Moment hierarchy for the spin-1/2 Heisenberg model on the plaquette square lattice, J = (1, 0.2)

Spins 1/2 sit on the infinite plaquette square lattice. Its 2D cell has four sites (A1 to A4), and A2(0,−1) is A2 shifted by (0,−1) cells. Each cell's eight bonds form two symmetry classes:
class 1, J₁ = 1: A1–A2, A1–A4, A2–A3, A3–A4 (making squares)
class 2, J₂ = 0.2: A1–A2(0,−1), A1–A4(−1,0), A2–A3(−1,0), A3–A4(0,1) (making squares)
H = Σ J Sᵢ·Sⱼ counts each bond once, with ħ = 1. Bound the ground-state energy per site, e.

Bounds and proved ranges are rounded outwards (lower ends down, upper ends up), and a tiny safety margin can shift even round values. Gaps and percentages come from the printed numbers.

Let c₁, c₂ be the means of ⟨S·S⟩ over each class. Then e = c₁ + 0.2 c₂. Squares give a first bound. Their four-spin terms cancel by S×S = iS, and an unbonded pair is given its extreme S·S.
Let S be A1's spin, and L₁ the sum over A2, A4 and L₂ the sum over A2(0,−1), A4(−1,0). For U = −2.09 S − 0.5 L₁ − 0.08 L₂ + iS×(L₁ + 0.16 L₂) and V = 1.04 + S·(L₁ + 0.16 L₂),
  0 ≤ U†·U + V² = 4.357675 + 6.35 S·L₁ + 1.2848 S·L₂ + L₁² + 0.32 L₁·L₂ + 0.0256 L₂².
On average S·L₁ = 2c₁, S·L₂ = 2c₂, L₁² ≤ 2, L₁·L₂ ≤ 1 and L₂² ≤ 2, so 12.7 c₁ + 2.5696 c₂ ≥ −6.728875.
Multiplying by 0.07874 gives e ≥ −0.52984 + R, with the remainder R = 0.000002 c₁ − 0.00234 c₂ (rounded away from zero). Since c₁ ≥ −3/4 and c₂ ≤ 1/4, R ≥ −0.00059. So e ≥ −0.5305.

Any state bounds e from above. These repeat a unit along the given cell vectors, perhaps with commuting or disjoint gates on top, so that interval arithmetic can evaluate them on the infinite lattice.
optimized unit | repeated by | e ≤
four unentangled spins | (1,0) (0,1) | −0.3 + 10⁻⁶
four spins with 8 commuting gates exp(−iθSᶻSᶻ), one a bond, in local axes | (1,0) (0,1) | −0.4349
one 16-site cluster | (2,0) (0,2) | −0.5024
one 16-site cluster joined by three 4-site gates | (2,0) (0,2) | −0.5024

The matrix ⟨P†Q⟩ over any list of operators is positive semidefinite in every state. A ground state averaged over symmetries keeps its energy, so entries can be equated under translations and 8 point operations, and many vanish or coincide by spin symmetries and time reversal. Optimizing over the remaining entries, or moments, is a semidefinite program, whose dual certificate is verified in interval arithmetic. The list is centred on A1, with 1 included, and reach is the sum of an operator's sites' distances from the centre, in bonds. For example, with A1, A2, A2(0,−1) as sites 0 to 2, the matrix's real part, summed over components, includes
P \ Q | S₀ | S₁ | S₂ | iS₀×S₁ | iS₀×S₂
S₀ | 3/4 | c₁ | c₂ | −c₁ | −c₂
S₁ | c₁ | 3/4 | ⟨S₁·S₂⟩ | c₁ | 0
S₂ | c₂ | ⟨S₁·S₂⟩ | 3/4 | 0 | c₂
iS₀×S₁ | −c₁ | c₁ | 0 | 3/8 − (1/2)c₁ | (1/2)⟨S₁·S₂⟩
iS₀×S₂ | −c₂ | 0 | c₂ | (1/2)⟨S₁·S₂⟩ | 3/8 − (1/2)c₂

rung | operators added (how many) | moments | e ≥ | relative gap to −0.5024 | uncertified c₁, c₂ | seconds
1 | Sᵢ to reach 1 (5) | 6 | −0.9001 | 79% | −0.75, −0.75 | <0.1
2 | Sᵢ to reach 5 (61) | 80 | −0.9001 | 79% | −0.75, −0.75 | <0.1
3 | Sᵢ·Sⱼ on bonds to reach 7 (64) | 218 | −0.6223 | 24% | −0.56, −0.33 | 0.1
4 | Sᵢ×Sⱼ on bonds to reach 5 (36) | 361 | −0.5076 | 1.0% | −0.49, −0.08 | 0.2
5 | rank-2 SᵢSⱼ on bonds to reach 5 (36) | 361 | −0.5076 | 1.0% | −0.49, −0.08 | 0.4
6 | products of spins two steps apart to reach 2 (42) | 743 | −0.5065 | 0.82% | −0.49, −0.07 | 0.7
7 | three-spin products to reach 3 (72) | 1268 | −0.5056 | 0.64% | −0.49, −0.06 | 2
8 | Sᵢ to reach 7 (113); Sᵢ×Sⱼ on bonds to reach 9 (100); rank-2 SᵢSⱼ on bonds to reach 7 (64); products of spins two steps apart to reach 4 (138); three-spin products to reach 6 (248) | 6915 | −0.5052 | 0.56% | −0.49, −0.06 | 150
Rank 2 is the symmetric traceless part of the tensor product, and pairs two steps apart get all three products. Three-spin products live on connected triples, as Sᵢ(Sⱼ·Sₖ) and Sᵢ·(Sⱼ×Sₖ). The levels of a two-arm star require 2c₁ ≥ −1, but rungs 1, 2 and 3 have −1.50, −1.50 and −1.12. Rung 4 has −0.98.

Starting from rung 7's −0.5056, each group of operators is either dropped or extended by one shell, and the extensions' gains were used to choose rung 8:
operators | e ≥ if dropped | next reach (how many) | moments | e ≥ if extended
Sᵢ | −0.5068 | 6 (85) | 1546 | −0.5056
Sᵢ·Sⱼ on bonds | −0.5056 | 9 (100) | 1438 | −0.5056
Sᵢ×Sⱼ on bonds | −0.5070 | 7 (64) | 1540 | −0.5054
rank-2 SᵢSⱼ on bonds | −0.5056 | 7 (64) | 1540 | −0.5056
products of spins two steps apart | −0.5058 | 4 (138) | 1858 | −0.5055
three-spin products | −0.5065 | 4 (88) | 1499 | −0.5056
Dropping Sᵢ×Sⱼ on bonds costs most, 0.0014 or 44% of that rung's gap. Adding Sᵢ·Sⱼ on bonds gained 0.2778 at first, but none of that is lost by dropping them now.

Rung 8 raises the −0.5305 worked out above to −0.5052, with a separate certificate that isn't printed. So −0.5052 ≤ e ≤ −0.5024, which is 0.2024 to 0.2052 below the unentangled state's −0.3. Quantum Monte Carlo on 1024 sites at temperature 1/40 gives an uncertified −0.5052 ± 0.0001. Minimizing and maximizing a mean under rung 7 and e ≤ −0.5024 bounds it too.
symmetry-averaged mean | rung 8, uncertified | best trial state | proved range
c₁ | −0.494 | −0.497 | −0.500 to −0.478
c₂ | −0.056 | −0.026 | −0.120 to −0.014
S·S on A1–A3 (2 steps) | 0.249 | not run | ≥ 0.240
S·S on A1–A3(−1,0) (2 steps) | 0.050 | not run | 0.011 to 0.103
S·S on A1–A2(1,0) (3 steps) | −0.036 | not run | −0.093 to 0.000
S·S on A1–A2(1,−1) (3 steps) | −0.013 | not run | −0.084 to 0.042
S·S on A1–A1(1,1) (4 steps) | 0.012 | not run | not run

At other values of J₂, rung 7 and a state with commuting gates, its repeating unit and angles chosen afresh for each row, give these bounds, beside the rung's uncertified means:
J₂ | e ≥ | e ≤ | relative gap | c₁ | c₂ | S·S on A1–A3
−0.4 | −0.5204 | −0.4643 | 12% | −0.48 | 0.11 | 0.25
−0.2 | −0.5048 | −0.4325 | 17% | −0.49 | 0.05 | 0.25
0 | −0.5001 | −0.4045 | 24% | −0.50 | 0.00 | 0.25
0.4 | −0.5287 | −0.4743 | 11% | −0.46 | −0.17 | 0.24
0.6 | −0.5721 | −0.5224 | 9.5% | −0.42 | −0.26 | 0.23
1 | −0.6950 | −0.6394 | 8.7% | −0.35 | −0.35 | 0.21